Delsarte–Yudin and Cohn–Woo three-point bounds for 11 axes on ℝP⁸ with the long-range repulsion −√r

N = 11 undirected axes in ℝ⁹ act as classical particles. Two at an angle θ have the distance r = sin θ. The energy E sums −√r over all 55 pairs, and E₀ is its minimum.

Bounds are rounded outwards (lower ones down, upper ones up). The percentages that pairs and triples leave or close come from the printed bounds.

With t = cos²θ, a pair has f(t) = −(1 − t)^(1/4). The zonal polynomials of ℝP⁸ are P₁ = (9t − 1)/8, P₂ = (143t² − 66t + 3)/80, P₃ = (221t³ − 195t² + 39t − 1)/64, P₄ = (969t⁴ − 1292t³ + 510t² − 60t + 1)/128, … By the addition theorem, each structure factor S_k = 1 + (2/11) Σ_pairs P_k(t) is a sum of squares. For h = Σ c_k P_k,
E = 60.5 c₀ − 5.5 h(1) + Σ_pairs (f − h) + 5.5 Σ_(k≥1) c_k S_k,
so E₀ ≥ 60.5 c₀ − 5.5 h(1) if h ≤ f and c₁, c₂, … ≥ 0.

Where should h touch f? The uniform moments are ⟨t^j⟩ = 1/9, 1/33, … If S₁ to S_m vanished, a particle's 10 partners would have Σ t^j = 11⟨t^j⟩ − 1 = 2/9, −2/3, … up to j = m. Rule m, the Gauss or Radau quadrature for these sums, puts w partners at each root t of a polynomial. As f's derivatives are nonnegative, its Hermite interpolant there is an h ≤ f. Each has c_k ≥ 0, and proves E₀ ≥ 5.5 Σ w f. The last column is the rule's own 1 + Σ w P_(m+1)(t), which no real configuration can make negative. All entries are calculated from the unrounded t and w.
m | polynomial | t (w) | f(t) | lower bound | S_(m+1)
1 | 45t − 1 | 0.022 (10) | −0.9944 | −54.69187 | 1.2
At m = 2, the rule has a root outside (0, 1). Rule 1 has S₃ = 0.96, S₄ = 0.99, S₅ = 1.0, S₆ = 0.98, S₇ = 1.0, and nothing negative up to k = 12, so by duality those degrees add nothing.

The tangent at t = 0.02 is, to 7 decimals,
h = −0.9949621 + 0.2538169(t − 0.02)
= −1.0000384 + 0.2538169t
= −0.9718365 + 0.225615 P₁.
Here f − h = (t − 0.02)² f⁽²⁾(ξ)/2 ≥ 0, h(1) = −0.7462215 and E₀ ≥ −54.6919.

Rule 1 needs equiangular axes with Σ_z (x·z)(z·y) = (11/9) x·y. Among the 9 triangles on a pair, positive minus negative products of cosines would number (−7/9)/√t = −5.2175, so 1.8913 would be positive, which isn't an integer. About one particle, each of its partners would see others at azimuthal cosines 0.13 (×1.891), −0.175 (×7.109), so (from the unrounded values) their structure factors on S⁷ would start 0, 0, 1.38, 1.2, 0.82, 0.97.

For three distinct particles x, y, z let u = x·y, v = x·z, p = y·z − uv and q = (1 − u²)(1 − v²). The zonal polynomials of the azimuths about x become Q₀ = 1, Q₁ = p, Q₂ = (8p² − q)/7, Q₃ = (10p³ − 3pq)/7, Q₄ = (40p⁴ − 20p²q + q²)/21, Q₅ = (56p⁵ − 40p³q + 5pq²)/21, … Averaged over triples, for i, j of the parity of k, M_k[i, j] = 9⟨u^i v^j Q_k⟩ + ⟨u^(i+j) (1 − u²)^k⟩ is positive semidefinite, by the same addition theorem, and the Gram determinant requires q ≥ p². A semidefinite program adds this up to total degree D, and interval arithmetic verifies its bound (D = 20 lost precision and is left out).
D | moments | nearest shells t (w) with w > 0.06, uncertified | lower bound | seconds
8 | 14 | 0.02 (10) | no gain | 0.1
12 | 33 | 0.02 (10) | no gain | 0.7
16 | 63 | 0.02 (10) | no gain | 1.6

The best of 1000 numerical descents has, numerically, 3 kinds of site (6 + 3 + 2). Its pairs lie at t = 0.001 (×6), 0.006 (×1), 0.010 (×18), 0.019 (×9), 0.033 (×6), 0.038 (×6), 0.048 (×9), where f = −0.9997, −0.9986, −0.9975, −0.9952, −0.9917, −0.9904, −0.9877 (at the unrounded t). Its verified energy gives −54.69187 ≤ E₀ ≤ −54.69045. Random positions average −53.261, so the correlation energy (the amount that the upper bound saves) is 1.429. Pairs alone leave 0.099% of the correlation energy. Triples close 0% of that at D = 8, 0% at D = 12 and 0% at D = 16, leaving 0.099%.